Uncertainty principles compared for a three-term power-law potential in five dimensions

(a) A particle in five dimensions has H = −∇² + V with V = 4r² + 4r − 16/r (ħ²/2m = 1). E₀ is its lowest energy. Find which inequalities for the kinetic energy T bound E₀, and how well.
(b) E₀ is its lowest energy with angular momentum ℓ = 1. The rest is as in (a).

Bounds are rounded outwards (lower ones down, upper ones up). Gaps and percentages come from the rounded numbers as printed.

(a) The ground state has no node, so work among radial states. Here ∇²ψ = ψ″ + 4ψ′/r, with weight r⁴.

The radial field r^q has divergence (q + 4)r^(q − 1), so Cauchy–Schwarz gives 4T⟨r^(2q)⟩ ≥ (q + 4)²⟨r^(q − 1)⟩². The power means ⟨r^k⟩^(1/k) grow with k.

Hardy, q = −1. T ≥ (9/4)⟨1/r²⟩, so H ≥ U = 4r² + 4r − 16/r + 9/(4r²), and
  r²(U + 217/8) = 4r⁴ + 4r³ + 217r²/8 − 16r + 9/4 = 4(r² + r/2 − 1/4)² + (225/8)(r − 4/15)² ≥ 0
gives E₀ ≥ −217/8 = −27.125.

Coulomb, q = 0. With s = 1/⟨1/r⟩, T ≥ 4/s², while ⟨r²⟩ ≥ s², ⟨r⟩ ≥ s and ⟨1/r⟩ = 1/s. So ⟨H⟩ ≥ F = 4s² + 4s − 16/s + 4/s², and
  s²(F + 53/4) = 4s⁴ + 4s³ + 53s²/4 − 16s + 4 = s(s − 1/2)²(4s + 8) + (81/4)(s − 4/9)² ≥ 0
gives E₀ ≥ −53/4 = −13.25.

Heisenberg, q = 1. With s = √⟨r²⟩, T ≥ 25/(4s²). But ⟨r⟩ ≤ s and ⟨1/r⟩ ≥ 1/s point the wrong way for 4r and −16/r, so the minimum of 4s² + 4s − 16/s + 25/(4s²), about −5.544, is not shown to be a bound. Numerically it lies above E₀.

Sharing T. A share α holds off the attraction, as αT − 16⟨1/r⟩ ≥ −16/α by q = 0, and the rest uses q = 1/2, with s = ⟨r⟩ and T ≥ 81/(16s²). The best share is near 0.90. For α = 7/8 the rest is at least F = 4s² + 4s + 81/(128s²), and
  s²(F − 27/5) = 4s⁴ + 4s³ − 27s²/5 + 81/128 = s(s − 1/2)²(4s + 8) + (8/5)(s − 5/8)² + 1/128 ≥ 0
gives E₀ ≥ −128/7 + 27/5 = −451/35 > −12.886.

Upper bound. The mean energy of any trial state is at least E₀. The state ψ = e^(−ar) has ⟨rⁿ⁺¹⟩/⟨rⁿ⟩ = (n + 5)/(2a), and kinetic energy a². So ⟨H⟩ = a² + 30/a² + 10/a − 8a, which has a minimum near a = 4.56, and a = 9/2 gives E₀ ≤ 81/4 + 40/27 + 20/9 − 36 = −1301/108 < −12.046.

A more flexible state does better. Take ψ = (1 + 21r/10)φ with φ = e^(−28r/5), so that ψ′/φ = −294r/25 − 7/2. Averaging over the normalized φ², ⟨rⁿ⁺¹⟩/⟨rⁿ⟩ = 5(n + 5)/56, so ⟨1/r⟩ = 14/5, ⟨r⟩ = 25/56, ⟨r²⟩ = 375/1568, ⟨r³⟩ = 1875/12544 and ⟨r⁴⟩ = 9375/87808. Then
  norm = ⟨441r²/100 + 21r/5 + 1⟩ = 135/128 + 15/8 + 1 = 503/128
  kinetic = ⟨86436r²/625 + 2058r/25 + 49/4⟩ = 1323/40 + 147/4 + 49/4 = 3283/40
  potential = ⟨441r⁴/25 + 861r³/25 + 104r²/5 − 1664r/25 − 336/5 − 16/r⟩ = 3375/1792 + 9225/1792 + 975/196 − 208/7 − 336/5 − 224/5 = −203383/1568
and E₀ ≤ (3283/40 − 203383/1568)/(503/128) < −12.121.

So −12.886 ≤ E₀ ≤ −12.121, a gap of 3.7% of the kinetic energy (20.5). Numerically (uncertified) E₀ ≈ −12.1321. On the same scale the lower bounds −27.125, −13.250 and −12.886 miss it by 73%, 5.5% and 3.7%, and the upper bounds −12.046 and −12.121 by 0.42% and 0.054%.

(b) Writing ψ = rYf(r), with Y a spherical harmonic, makes f a radial function in 7 dimensions, with ∇²f = f″ + 6f′/r and weight r⁶.

The radial field r^q has divergence (q + 6)r^(q − 1), so Cauchy–Schwarz gives 4T⟨r^(2q)⟩ ≥ (q + 6)²⟨r^(q − 1)⟩².

Hardy, q = −1. T ≥ (25/4)⟨1/r²⟩, so H ≥ U = 4r² + 4r − 16/r + 25/(4r²), and
  r²(U + 89/16) = 4r⁴ + 4r³ + 89r²/16 − 16r + 25/4 = 4(r² + r/2 − 3/4)² + (169/16)(r − 8/13)² ≥ 0
gives E₀ ≥ −89/16 > −5.57.

Coulomb, q = 0. With s = 1/⟨1/r⟩, T ≥ 9/s², while ⟨r²⟩ ≥ s², ⟨r⟩ ≥ s and ⟨1/r⟩ = 1/s. So ⟨H⟩ ≥ F = 4s² + 4s − 16/s + 9/s², and
  s²(F + 1/5) = 4s⁴ + 4s³ + s²/5 − 16s + 9 = 4(s² + s/2 − 1)² + (36/5)(s − 5/6)² ≥ 0
gives E₀ ≥ −1/5 = −0.2.

Heisenberg, q = 1. With s = √⟨r²⟩, T ≥ 49/(4s²). But ⟨r⟩ ≤ s and ⟨1/r⟩ ≥ 1/s point the wrong way for 4r and −16/r, so the minimum of 4s² + 4s − 16/s + 49/(4s²), about 4.137, is not shown to be a bound. Numerically it lies above E₀.

Sharing T. A share α holds off the attraction, as αT − 16⟨1/r⟩ ≥ −64/(9α) by q = 0, and the rest uses q = 1/2, with s = ⟨r⟩ and T ≥ 169/(16s²). The best share is near 0.69. For α = 2/3 the rest is at least F = 4s² + 4s + 169/(48s²), and
  s²(F − 89/8) = 4s⁴ + 4s³ − 89s²/8 + 169/48 = (s − 7/8)²(4s² + 11s + 49/16) + 2(s − 49/64)² + 23/6144 ≥ 0
gives E₀ ≥ −32/3 + 89/8 = 11/24 > 0.45.

Upper bound. Take f = φ = r e^(−16r/3), so that f′/φ = 1/r − 16/3. Averaging over the normalized φ², ⟨rⁿ⁺¹⟩/⟨rⁿ⟩ = 3(n + 9)/32, so ⟨1/r²⟩ = 128/63, ⟨1/r⟩ = 4/3, ⟨r⟩ = 27/32 and ⟨r²⟩ = 405/512. Then
  kinetic = ⟨256/9 − 32/(3r) + 1/r²⟩ = 256/9 − 128/9 + 128/63 = 1024/63
  potential = ⟨4r² + 4r − 16/r⟩ = 405/128 + 27/8 − 64/3 = −5681/384
and E₀ ≤ 1024/63 − 5681/384 = 11771/8064 < 1.46.

So 0.45 ≤ E₀ ≤ 1.46, a gap of 6.6% of the kinetic energy (15.4). Numerically (uncertified) E₀ ≈ 1.380. On the same scale the lower bounds −5.57, −0.20 and 0.45 miss it by 45%, 10% and 6.0%, and the upper by 0.52%.